From DQG towards DQG+T1+T2, one inequality at a time: the diacetylene radical cation (HCCCCH⁺), (7e, 8o)

The model geometry is linear, with these bond lengths in Å: C1–C2, C3–C4 1.24; C2–C3 1.33; C1–H1, C4–H2 1.08. H is the Coulomb Hamiltonian of 7 electrons in the 8 natural orbitals of a ²B₂g CASSCF/cc-pVDZ solution, with 9 inner orbitals (5 ag, 4 b₁u) kept full. This finite model is defined by its integrals in double precision, and its lower bounds say nothing about the continuum.

Orbitals (D2h labels; main atomic weights):
1 (b₂u): π(C–C); C2/C3 2p 68%, C1/C4 2p 31%
2 (b₃u): π(C–C); C2/C3 2p 72%, C1/C4 2p 28%
3 (b₃g): π(C1–C2, C3–C4); C1/C4 2p 66%, C2/C3 2p 34%
4 (b₂g): π(C1–C2, C3–C4); C1/C4 2p 69%, C2/C3 2p 31%
5 (b₂u): π*(C1–C2, C3–C4); C1/C4 2p 68%, C2/C3 2p 31%
6 (b₃u): π*(C1–C2, C3–C4); C1/C4 2p 71%, C2/C3 2p 27%
7 (b₃g): π*(C–C); C2/C3 2p 66%, C1/C4 2p 34%
8 (b₂g): π*(C–C); C2/C3 2p 69%, C1/C4 2p 31%

The determinant Φ with occupations |22210000⟩ and unpaired spins up lies at −152.1656 hartree. E is H's lowest doublet eigenvalue, in millihartree (mEh) from there, and −E will be called the correlation energy. Starting from the DQG lower bound, how much does each short violated inequality of type T1 or T2 buy?

Energy bounds are rounded outwards (lower ones down, upper ones up). The gaps and percentages that follow come from the printed numbers.

⟨H⟩ is linear in the one- and two-electron density matrices (the moments), so its minimum under conditions that every state obeys is a lower bound, here certified in interval arithmetic. The minimizing moments are called the optimum. With annihilators a, occupations n = a†a and their total N, ⟨B†B⟩ ≥ 0 for any linear combination B of monomials aa (D), a†a† (Q) or a†a (G). For aaa (T1) or a†aa (T2), the three-electron terms cancel in ⟨B†B + BB†⟩ ≥ 0. With S_z = S = 1/2, the sum rules are ⟨X(N↑ − 4)⟩ = ⟨X(N↓ − 3)⟩ = ⟨XS₊⟩ = 0 for X = 1 or a†a.

Full CI (588 ²B₂g functions) gives a state Ψ with the leading weights |22210000⟩ 0.867, |22012000⟩ 0.017, |21210100⟩ 0.016, |12111010⟩ 0.016, |22101100⟩ 0.013, |21121000⟩ 0.0095 and occupations 1.944, 1.919, 1.900, 0.987, 0.108, 0.071, 0.046, 0.024. Another doublet lies only about 2.9 mEh higher, so an optimum may resemble a mixture of states more than Ψ. Ψ proves E ≤ −138.50 and is numerically exact, so a lower bound's gap to that is its own slack. DQG gives E ≥ −175.6, a gap of 27% of the correlation energy, and DQG+T1+T2 gives E ≥ −144.08 (4.0%, in 8.3 s). Each step below finds a few monomials that expose a violation in the last optimum, imposes the condition on all their combinations (a small block of its matrix), and minimizes again. Progress is given as a share of the way from DQG to DQG+T1+T2. Moments are uncertified, and those of the DQG optimum include the occupations 1.907, 1.909, 1.452, 1.402, 0.117, 0.113, 0.052, 0.050.

Step 1. The optimum violates T1 on orbitals 1 [π(C–C)], 3 [π(C1–C2, C3–C4)] and 5 [π*(C1–C2, C3–C4)]. For B = a₅↓a₃↓a₁↓ (braces are anticommutators), {B†, B} = n₁↓n₃↓n₅↓ + (1−n₁↓)(1−n₃↓)(1−n₅↓) = 1 − n₁↓ − n₃↓ − n₅↓ + n₁↓n₃↓ + n₁↓n₅↓ + n₃↓n₅↓ has the mean 0.001 in Ψ, but −0.018 in that optimum. Then E ≥ −175.2, up by 0.4, and 1.3% of the way.

Step 2. The optimum violates T1 on orbitals 1, 2 [π(C–C)], 3, 4 [π(C1–C2, C3–C4)] and 5, 6 [π*(C1–C2, C3–C4)]. Take B₁ = a₅↓a₄↓a₂↓, B₂ = a₆↓a₄↓a₁↓ and B₃ = a₆↓a₃↓a₂↓.
rounded mean of | Ψ | after step 1
{B₁†, B₁} = n₂↓n₄↓n₅↓ + (1−n₂↓)(1−n₄↓)(1−n₅↓) = 1 − n₂↓ − n₄↓ − n₅↓ + n₂↓n₄↓ + n₂↓n₅↓ + n₄↓n₅↓ | 0.023 | 0.033
{B₂†, B₂} = n₁↓n₄↓n₆↓ + (1−n₁↓)(1−n₄↓)(1−n₆↓) | 0.024 | 0.011
{B₃†, B₃} = n₂↓n₃↓n₆↓ + (1−n₂↓)(1−n₃↓)(1−n₆↓) | 0.007 | 0.011
{B₁†, B₂} = [n₄↓ + (1−n₄↓)]a†₂↓a†₅↓a₆↓a₁↓ = a†₂↓a†₅↓a₆↓a₁↓ | −0.013 | −0.021
{B₁†, B₃} = [n₂↓ + (1−n₂↓)]a†₄↓a†₅↓a₆↓a₃↓ = a†₄↓a†₅↓a₆↓a₃↓ | 0.004 | 0.023
{B₂†, B₃} = [n₆↓ + (1−n₆↓)]a†₁↓a†₄↓a₃↓a₂↓ = a†₁↓a†₄↓a₃↓a₂↓ | 0.002 | 0.016
For B = B₁ + B₂ − B₃, the last column gives ⟨B†B + BB†⟩ = 0.033 + 0.011 + 0.011 − 2×0.021 − 2×0.023 − 2×0.016 = −0.065, against 0.016 in Ψ. Then E ≥ −174.5, up by 0.7, and 3.5% of the way.

Step 3. The optimum violates T2 on orbitals 1, 2 [π(C–C)], 3, 4 [π(C1–C2, C3–C4)] and 5 [π*(C1–C2, C3–C4)]. Take B₁ = a†₂↓a₃↑a₁↑ and B₂ = a†₄↓a₅↑a₁↑.
rounded mean of | Ψ | after step 2
{B₁†, B₁} = n₁↑(1−n₂↓)n₃↑ + (1−n₁↑)n₂↓(1−n₃↑) = n₂↓ − n₁↑n₂↓ + n₁↑n₃↑ − n₂↓n₃↑ | 0.036 | 0.038
{B₂†, B₂} = n₁↑(1−n₄↓)n₅↑ + (1−n₁↑)n₄↓(1−n₅↑) | 0.029 | −0.002
{B₁†, B₂} = [n₁↑ + (1−n₁↑)]a†₃↑a†₄↓a₅↑a₂↓ = a†₃↑a†₄↓a₅↑a₂↓ | −0.014 | −0.020
The last column's −0.002 for B₂ is already impossible, and the cross term makes it worse. For B = B₁ + 2B₂, ⟨B†B + BB†⟩ = 0.038 − 4×0.002 − 4×0.020 = −0.050, against 0.096 in Ψ. Then E ≥ −174.4, up by 0.1, and 3.8% of the way.

Step 4. The optimum violates T1 on orbitals 2 [π(C–C)], 4 [π(C1–C2, C3–C4)] and 6 [π*(C1–C2, C3–C4)]. For B = a₆↓a₄↓a₂↓, {B†, B} = n₂↓n₄↓n₆↓ + (1−n₂↓)(1−n₄↓)(1−n₆↓) = 1 − n₂↓ − n₄↓ − n₆↓ + n₂↓n₄↓ + n₂↓n₆↓ + n₄↓n₆↓ has the mean 0.007 in Ψ, but −0.007 in that optimum. Then E ≥ −174.3, up by 0.1, and 4.1% of the way.

Step 5. The optimum violates T1 on orbitals 1 [π(C–C)], 3 [π(C1–C2, C3–C4)], 5 [π*(C1–C2, C3–C4)] and 7 [π*(C–C)]. Take B₁ = a₇↑a₃↓a₁↑ and B₂ = a₅↑a₃↓a₃↑.
rounded mean of | Ψ | after step 4
{B₁†, B₁} = n₁↑n₃↓n₇↑ + (1−n₁↑)(1−n₃↓)(1−n₇↑) = 1 − n₁↑ − n₃↓ − n₇↑ + n₁↑n₃↓ + n₁↑n₇↑ + n₃↓n₇↑ | 0.015 | 0.007
{B₂†, B₂} = n₃↑n₃↓n₅↑ + (1−n₃↑)(1−n₃↓)(1−n₅↑) | 0.014 | 0.001
{B₁†, B₂} = [n₃↓ + (1−n₃↓)]a†₁↑a†₇↑a₅↑a₃↑ = a†₁↑a†₇↑a₅↑a₃↑ | −0.013 | −0.011
In the last column the cross term's size exceeds the Cauchy–Schwarz limit √(0.007×0.001) = 0.003. For B = B₁ + B₂, ⟨B†B + BB†⟩ = 0.007 + 0.001 − 2×0.011 = −0.014, against 0.003 in Ψ. Then E ≥ −174.2, up by 0.1, and 4.4% of the way.

Step 6. The optimum violates T1 on orbitals 3, 4 [π(C1–C2, C3–C4)], 5, 6 [π*(C1–C2, C3–C4)] and 7 [π*(C–C)]. Take B₁ = a₇↑a₆↑a₅↑ and B₂ = a₇↑a₄↑a₃↑.
rounded mean of | Ψ | after step 5
{B₁†, B₁} = n₅↑n₆↑n₇↑ + (1−n₅↑)(1−n₆↑)(1−n₇↑) = 1 − n₅↑ − n₆↑ − n₇↑ + n₅↑n₆↑ + n₅↑n₇↑ + n₆↑n₇↑ | 0.889 | 0.880
{B₂†, B₂} = n₃↑n₄↑n₇↑ + (1−n₃↑)(1−n₄↑)(1−n₇↑) | 0.015 | 0.000
{B₁†, B₂} = [n₇↑ + (1−n₇↑)]a†₅↑a†₆↑a₄↑a₃↑ = a†₅↑a†₆↑a₄↑a₃↑ | 0.065 | 0.069
In the last column B₂ has a mean square of about zero, which by Cauchy–Schwarz leaves no room for such a cross term. For B = B₁ − 8B₂, ⟨B†B + BB†⟩ = 0.880 + 64×0.000 − 16×0.069 = −0.224, against 0.809 in Ψ. Then E ≥ −174.2, with no visible gain.

Step 7. The optimum violates T1 on orbitals 2 [π(C–C)], 4 [π(C1–C2, C3–C4)], 6 [π*(C1–C2, C3–C4)] and 8 [π*(C–C)]. Take B₁ = a₆↑a₄↓a₂↑ and B₂ = a₈↓a₆↑a₂↑.
rounded mean of | Ψ | after step 6
{B₁†, B₁} = n₂↑n₄↓n₆↑ + (1−n₂↑)(1−n₄↓)(1−n₆↑) = 1 − n₂↑ − n₄↓ − n₆↑ + n₂↑n₄↓ + n₂↑n₆↑ + n₄↓n₆↑ | 0.019 | 0.003
{B₂†, B₂} = n₂↑n₆↑n₈↓ + (1−n₂↑)(1−n₆↑)(1−n₈↓) | 0.006 | 0.002
{B₁†, B₂} = −[n₂↑n₆↑ − (1−n₂↑)(1−n₆↑)]a†₄↓a₈↓ = (1 − n₂↑ − n₆↑)a†₄↓a₈↓ | −0.005 | −0.007
In the last column the cross term's size exceeds the Cauchy–Schwarz limit √(0.003×0.002) = 0.002. For B = B₁ + B₂, ⟨B†B + BB†⟩ = 0.003 + 0.002 − 2×0.007 = −0.009, against 0.015 in Ψ. Then E ≥ −174.1, up by 0.1, and 4.8% of the way.

Step 8. The optimum violates T1 on orbitals 2 [π(C–C)], 4 [π(C1–C2, C3–C4)] and 6 [π*(C1–C2, C3–C4)]. Take B₁ = a₄↓a₄↑a₂↓, B₂ = a₆↓a₄↓a₄↑ and B₃ = a₆↓a₆↑a₂↓.
rounded mean of | Ψ | after step 7
{B₁†, B₁} = n₂↓n₄↑n₄↓ + (1−n₂↓)(1−n₄↑)(1−n₄↓) = 1 − n₂↓ − n₄↑ − n₄↓ + n₂↓n₄↑ + n₂↓n₄↓ + n₄↑n₄↓ | 0.005 | 0.428
{B₂†, B₂} = n₄↑n₄↓n₆↓ + (1−n₄↑)(1−n₄↓)(1−n₆↓) | 0.022 | 0.018
{B₃†, B₃} = n₂↓n₆↑n₆↓ + (1−n₂↓)(1−n₆↑)(1−n₆↓) | 0.019 | 0.015
{B₁†, B₂} = [n₄↑n₄↓ − (1−n₄↑)(1−n₄↓)]a†₂↓a₆↓ = −(1 − n₄↑ − n₄↓)a†₂↓a₆↓ | −0.003 | −0.018
{B₁†, B₃} = [n₂↓ + (1−n₂↓)]a†₄↑a†₄↓a₆↓a₆↑ = a†₄↑a†₄↓a₆↓a₆↑ | −0.002 | −0.087
{B₂†, B₃} = [n₆↓ + (1−n₆↓)]a†₄↑a†₄↓a₆↑a₂↓ = a†₄↑a†₄↓a₆↑a₂↓ | 0.010 | 0.015
For B = B₁ − 2B₂ + 4B₃, the last column gives ⟨B†B + BB†⟩ = 0.428 + 4×0.018 + 16×0.015 + 4×0.018 − 8×0.087 − 16×0.015 = −0.124, against 0.233 in Ψ. Then E ≥ −174.1, with no visible gain.

Some later steps, taken in the same way:
step | type | the block's lowest eigenvalue | E ≥ | of the way | gap over −E
10 | T1 | −0.0036 | −174.0 | 5.1% | 26%
15 | T1 | −0.0063 | −173.6 | 6.3% | 25%
20 | T1 | −0.0046 | −173.4 | 7.0% | 25%
30 | T1 | −0.0037 | −173.0 | 8.2% | 25%
40 | T1 | −0.0033 | −172.7 | 9.2% | 25%

At step 10, withdrawing the block of step 1, 2, 3, 4, 5, 6, 7 or 8 would cost under 0.1, 0.6, under 0.1, under 0.1, 0.1, under 0.1, under 0.1 or under 0.1 mEh. After step 40, the whole matrices still have an eigenvalue of −0.021 in T1 and −0.035 in T2.